28 particles with the Coulomb repulsion 1/r in a periodic 3D cell

28 identical classical particles lie in a periodic cell of volume 28, which is a 1 : 1 : 2 box. They and their images interact by v(r) = 1/r, in a uniform neutralizing background. Enclose e₀, the least value of the energy per particle e.

Bounds, including those on the frustration, are rounded outwards (lower ones down, upper ones up). Gaps come from the printed bounds.

The edges are 2.41, 2.41, 4.82, and the wave exp(2πik·x) with indices (n₁ n₂ n₃) has k² = q/23.235, where q = 4n₁² + 4n₂² + n₃². Take Ewald's split v = s + w with s = erfc(√π r)/r, and let a hat denote the Fourier transform. Then e = b + ½ Σ s(r) + ½ Σ m ŵ(k). The first sum is over a particle's partners and images, averaged over particles, and the second over k ≠ 0, with m = |Σ exp(2πik·x)|²/784. The constant is b = [−ŝ(0) − w(0)]/2 = −1.5. Both sums are nonnegative, and a particle's own images give 1.27×10⁻⁹, so e₀ ≥ −1.5000.

A Bravais lattice fits if its reciprocal basis has integer indices with determinant ±28. The best found are:
basis | q | first three r (partners) | ½ Σ s | ½ Σ m ŵ | e, at most
(2 0 3) (0 2 3) (0 2 −4) | 25, 25, 32 | 1.004 (2), 1.102 (4), 1.193 (2) | 0.029102 | 0.032141 | −1.43875
(1 −2 2) (0 2 3) (2 2 −1) | 24, 25, 33 | 0.962 (2), 1.102 (2), 1.132 (2) | 0.031687 | 0.034284 | −1.43402
(1 −2 −2) (1 2 −2) (1 0 5) | 24, 24, 29 | 0.974 (2), 1.106 (4), 1.205 (2) | 0.03147 | 0.03494 | −1.43359
(2 −1 2) (2 1 −2) (1 2 3) | 24, 24, 29 | 0.974 (2), 1.051 (2), 1.106 (2) | 0.0326 | 0.0356 | −1.4318
The best of 304 numerical descents is lower by 0.00031. A particle's nearest partners average 1 at 1.00, 1 at 1.04, 1 at 1.08, 3 at 1.09–1.10, 1 at 1.14 and 2 at 1.19, and its verified energy gives e₀ ≤ −1.43906.

Following Delsarte and Yudin, move a function g(x) = Σ g_k cos(2πk·x)/28 from the first sum to the second. Both stay nonnegative if g lies below s summed over images and g_k ≥ −ŵ(k), and the bound rises by [g₀ − g(0)]/2. Linear programs find g, and Taylor bounds on boxes prove the inequality. Gaps are relative to the 0.0609 between b and the upper bound. Unused waves have g_k = 0, so their ½ Σ m ŵ is dropped, which is listed for the best trial on the same scale. The relaxed (dual) optimum can give an unused wave an impossible m ≤ −0.002, and the first with k² < 5.5 is named.
q up to | waves | lower bound | gap | dropped | violated | seconds
8 | 28 | −1.4975 | 96% | 53% | m(0 0 3) = −0.75 | 0.2
17 | 76 | −1.4777 | 63% | 53% | m(1 0 4) = −0.23 | 0.3
25 | 150 | −1.4733 | 56% | 22% | m(2 1 4) = −0.075 | 0.5
56 | 466 | −1.44393 | 8.0% | under 0.1% | m(1 1 7) = −0.13 | 0.9
85 | 854 | −1.44314 | 6.7% | under 0.1% | m(3 3 4) = −0.12 | 1.8
113 | 1260 | −1.44301 | 6.5% | under 0.1% | m(3 2 8) = −0.0026 | 3.7
So −1.44301 ≤ e₀ ≤ −1.43906.

Some waves of the best certificate, with m averaged over those related by symmetry (uncertified; 0 means zero within the solvers' tolerance):
indices | number | q | k | ŵ | ŵ + g_k | m, relaxed | m, trial
(0 0 1) | 2 | 1 | 0.207 | 6.46 | 6.48 | 0 | 0
(0 0 2) | 2 | 4 | 0.415 | 1.08 | 1.08 | 0 | 0
(1 0 0) | 4 | 4 | 0.415 | 1.08 | 1.07 | 0 | 0
(0 0 4) | 2 | 16 | 0.830 | 0.0531 | 0.0385 | 0 | 0
(1 1 3) | 8 | 17 | 0.855 | 0.0437 | 0.0241 | 0 | 0
(2 0 1) | 8 | 17 | 0.855 | 0.0437 | 0.0207 | 0 | 0
(1 0 4) | 8 | 20 | 0.928 | 0.0247 | 0.0104 | 0 | 0
(2 0 2) | 8 | 20 | 0.928 | 0.0247 | 0.00667 | 0 | 0
(2 1 0) | 8 | 20 | 0.928 | 0.0247 | 0.0039 | 0 | 0
(2 1 1) | 16 | 21 | 0.951 | 0.0206 | 0.0021 | 0 | 0.0096
(1 1 4) | 8 | 24 | 1.016 | 0.0120 | 0.0018 | 0 | 0
(2 1 2) | 16 | 24 | 1.016 | 0.0120 | 0 | 0.054 | 0.013
(0 0 5) | 2 | 25 | 1.037 | 0.0101 | 0.0013 | 0 | 0
(2 0 3) | 8 | 25 | 1.037 | 0.0101 | 0 | 0.14 | 0.40
(1 0 5) | 8 | 29 | 1.117 | 0.00505 | 0 | 0.052 | 0.083
(2 1 3) | 16 | 29 | 1.117 | 0.00505 | 0 | 0.29 | 0
(2 0 4) | 8 | 32 | 1.174 | 0.00305 | 0 | 0.15 | 0.47
(2 2 0) | 4 | 32 | 1.174 | 0.00305 | 0 | 0.14 | 0.45
(1 1 5) | 8 | 33 | 1.192 | 0.00259 | 0 | 0.037 | 0
(2 2 1) | 8 | 33 | 1.192 | 0.00259 | 0 | 0.12 | 0.23
(0 0 7) | 2 | 49 | 1.452 | 0.000200 | 0.00031 | 0 | 0.67
Over all waves, and from unrounded values, the trial's ½ Σ (ŵ + g_k) m is 19% of the gap, with 5% from (0 0 7), and its pairs' s − g is the rest.

The infinite bcc crystal has e = −1.44423. This cell provably frustrates it, by between 0.0012 and 0.0052 per particle.